A Delsarte–Yudin test of the tensor product of simplices with 3 and 8 vertices as a ground state of 1/(r² + 2) on S¹³

N = 24 classical particles lie on the unit sphere in ℝ¹⁴, and r is the chord between two. The energy E sums 1/(r² + 2) over all 276 pairs, and E₀ is its minimum. The candidate is the tensor products of unit vectors to the vertices of regular simplices of 3 and 8 points.

Bounds are rounded outwards (lower ones down, upper ones up). Unlike other decimals, differences from a bound (also as percentages) use its printed value.

Inner products multiply. Changing a factor contributes −1/2 and −1/7 respectively, in 2 and 7 ways.

With t = x·y = 1 − r²/2, a pair has f(t) = 1/(4 − 2t). The zonal polynomials of S¹³ are P₁ = t, P₂ = (14t² − 1)/13, P₃ = (16t³ − 3t)/13, P₄ = (96t⁴ − 32t² + 1)/65, P₅ = (24t⁵ − 12t³ + t)/13, … Decimals are calculated from unrounded values, and then rounded.
t | partners n | f | P₂ | P₃ | P₄ | P₅
−1/2 | 2 | 1/5 | 5/26 | −1/26 | −1/65 | 1/52
−1/7 | 7 | 7/30 | −5/91 | 131/4459 | 929/156065 | −1837/218491
1/14 | 14 | 7/27 | −1/14 | −11/686 | 31/2401 | 347/67228
So E/N = ½ Σ n f = 1529/540. The candidate's structure factors S_k = 1 + Σ n P_k are S₁ = 0, S₂ = 0, S₃ = 576/637, S₄ = 26568/22295, S₅ = 32832/31213, so it's a 2-design. Any configuration's S_k are sums of squares, and for h = Σ c_k P_k,
2E/N = 24c₀ − h(1) + Σ n (f − h) + Σ_(k≥1) c_k S_k.
A bound needs h ≤ f and c₁, c₂, … ≥ 0.

Interpolating f at its own −1/2, −1/2, −1/7, −1/7, 1/14, 1/14 gives Newton coefficients 1/5, 2/25, 14/375, 98/5625, 1372/151875, 19208/4100625, and h = 232061/911250 + 0.1310968 P₁ + 0.06260395 P₂ + (8281/303750) P₃ + (49049/4920750) P₄ + 0.002537255 P₅. It proves E₀/N ≥ 2.81188, and misses the candidate by (c₃S₃ + c₄S₄ + c₅S₅)/2 ≈ 0.0196.

In an ideal 2-design, the 23 partners would have Σt = −1, Σt² = 5/7. Radau quadrature puts them at −1 and the root of 77t + 1, with weights 0.71, 22.29. The divided differences of f at −1, −1/77, −1/77 are
order 0: 1/6, 77/310, 77/310
order 1: 77/930, 5929/48050
order 2: 5929/144150
Newton's products expand as
t + 1 = 1 + P₁
(t + 1)(t + 1/77) = 13/154 + (78/77) P₁ + (13/14) P₂
So h = 24307/96100 + (17941/144150) P₁ + (11011/288300) P₂. The slack f − h = (5929/144150)(t + 1)(t + 1/77)²/(2 − t) is nonnegative on [−1, 1). Hence E₀/N ≥ (24c₀ − h(1))/2 = (24 × 24307/96100 − 19969/48050)/2, and
2.82741 ≤ E₀/N ≤ 2.83149.

These bounds differ by 0.00408, which is 4.2% of the 0.0974 saved over random positions. Of the slack, 48.0% comes from t = −1/2, 23.9% from t = −1/7 and 28.1% from t = 1/14. The candidate is not a ground state: numerical descent reaches a verified E/N ≤ 2.82917, which is below the candidate's E/N by 0.00231, or 57% of the gap. So 2.82741 ≤ E₀/N ≤ 2.82917.

Lower degrees give 2.813 (degree 1, contacts at −0.043).